The lowest ¹S level of H⁻, with all forces screened at κ = 0.4

Two electrons move in continuous space around a fixed nucleus of charge 1. In atomic units,
H = p₁²/2 + p₂²/2 − exp(−0.4r₁)/r₁ − exp(−0.4r₂)/r₂ + exp(−0.4r₁₂)/r₁₂.
The ¹S sector has L = 0, even parity and symmetry in the positions of 1 and 2. Its continuum starts at E∞, the screened 1s energy of H. Enclose its lowest level E₁, relative to the binding energy B₁ = E∞ − E₁, taking the bound on E₂ from a homotopy.

Bounds and the final range are rounded outwards (lower ends down, upper ends up). Gaps and shortfalls come from the printed numbers.

The start. Dropping exp(−0.4r₁₂)/r₁₂ leaves H(0), two electrons in −exp(−0.4r)/r. Counting nodes in interval arithmetic gives −0.19837609 ≤ E∞ ≤ −0.19837608. Every other orbital lies above −0.00040, and twice that exceeds E∞, so below E∞ one electron stays in 1s. Screening raises a level by between 0 and 0.4:
orbital | Coulomb | screened ≥ | Coulomb + 0.4
1s | −0.50000 | −0.19838 | −0.10000
There is no 2s level below −0.0004.
Adding E∞, the lowest ¹S levels of H(0) are at least −0.39676 (1s²) and −0.19878 (all the rest).

The homotopy. H(t) = H(0) + t exp(−0.4r₁₂)/r₁₂ increases with t, so E₂ ≥ −0.19878, which is H(0)'s bound, holds at t = 1 too, with no intermediate step.

Temple and Lehmann. Take the bound on E₂ as ρ = −0.19878. No level lies between E₁ and ρ, so (H − E₁)(H + 0.19878) ≥ 0. Any ψ with ⟨H⟩ < −0.19878 and variance σ² then gives E₁ ≥ ⟨H⟩ − σ²/(−0.19878 − ⟨H⟩). Temple's bound uses the lowest Rayleigh–Ritz function, and Lehmann's the function that maximizes the right-hand side, among
ψ = P(Ω) exp(−r₁ − 0.52r₂) + P(Ω − 2) exp(−2.2r₁ − 2.2r₂) + (1 ↔ 2),
where each P(n) is any polynomial of degree n in r₁, r₂, r₁₂ (absent for n < 0). The table gives the Ritz upper bound, that function's variance, the two lower bounds, and the gap from Lehmann to Ritz.
Ω | terms | Ritz | σ² | Temple | Lehmann | gap/B₁ | seconds
0 | 1 | −0.169 | 0.0986 | – | – | – | 0.03
1 | 4 | −0.20703 | 0.00743 | −1.11 | −0.90 | 52 | 0.05
2 | 11 | −0.21087 | 0.00227 | −0.40 | −0.261 | 3.7 | 0.1
3 | 23 | −0.21161 | 3.49e-4 | −0.239 | −0.2203 | 0.65 | 0.2
4 | 42 | −0.21173 | 1.01e-4 | −0.2196 | −0.2128 | 0.080 | 0.3
5 | 69 | −0.21175 | 1.96e-5 | −0.2133 | −0.21190 | 0.011 | 0.7
6 | 106 | −0.211761 | 4.87e-6 | −0.21214 | −0.211780 | 0.0014 | 2
7 | 154 | −0.2117628 | 1.12e-6 | −0.211850 | −0.2117672 | 3.3e-4 | 4
Up to Ω = 0 the Ritz value exceeds −0.19878, so no lower bound is given. At Ω = 2, by the unrounded values, Lehmann gives up about 6.0e-4 in ⟨H⟩ to cut σ² from 0.00227 to 5.77e-4. Interval arithmetic certifies −0.2117672 ≤ E₁ ≤ −0.2117628, and the upper bound gives the scale B₁ ≈ 0.01339.

Uncertified moments of three trial functions for E₁, where a cusp is the mean logarithmic slope of ψ at contact:
function | Ritz, Ω = 2 | Lehmann, Ω = 2 | Ritz, Ω = 7
⟨r₁⟩ = ⟨r₂⟩ | 3.012 | 2.862 | 3.299
⟨r₁₂⟩ | 4.854 | 4.571 | 5.394
⟨1/r₁₂⟩ | 0.2800 | 0.2905 | 0.2662
cusp in r₁ (Kato's value: −1) | −0.9698 | −0.9946 | −0.9997
cusp in r₁₂ (Kato's value: 0.5) | 0.376 | 0.441 | 0.499

What follows. One unit of energy is about 27.211 eV, and the approximate values come from the lower ends. The last 2 columns show how far each lower bound falls short of the best upper one, divided by that level's scale.
k | Bₖ | ≈ Bₖ in eV | H(0) | Lehmann
1 | 0.0133867 to 0.0133912 | 0.364 | 14 | 3.3e-4
Any second ¹S level is bound by at most 0.00041.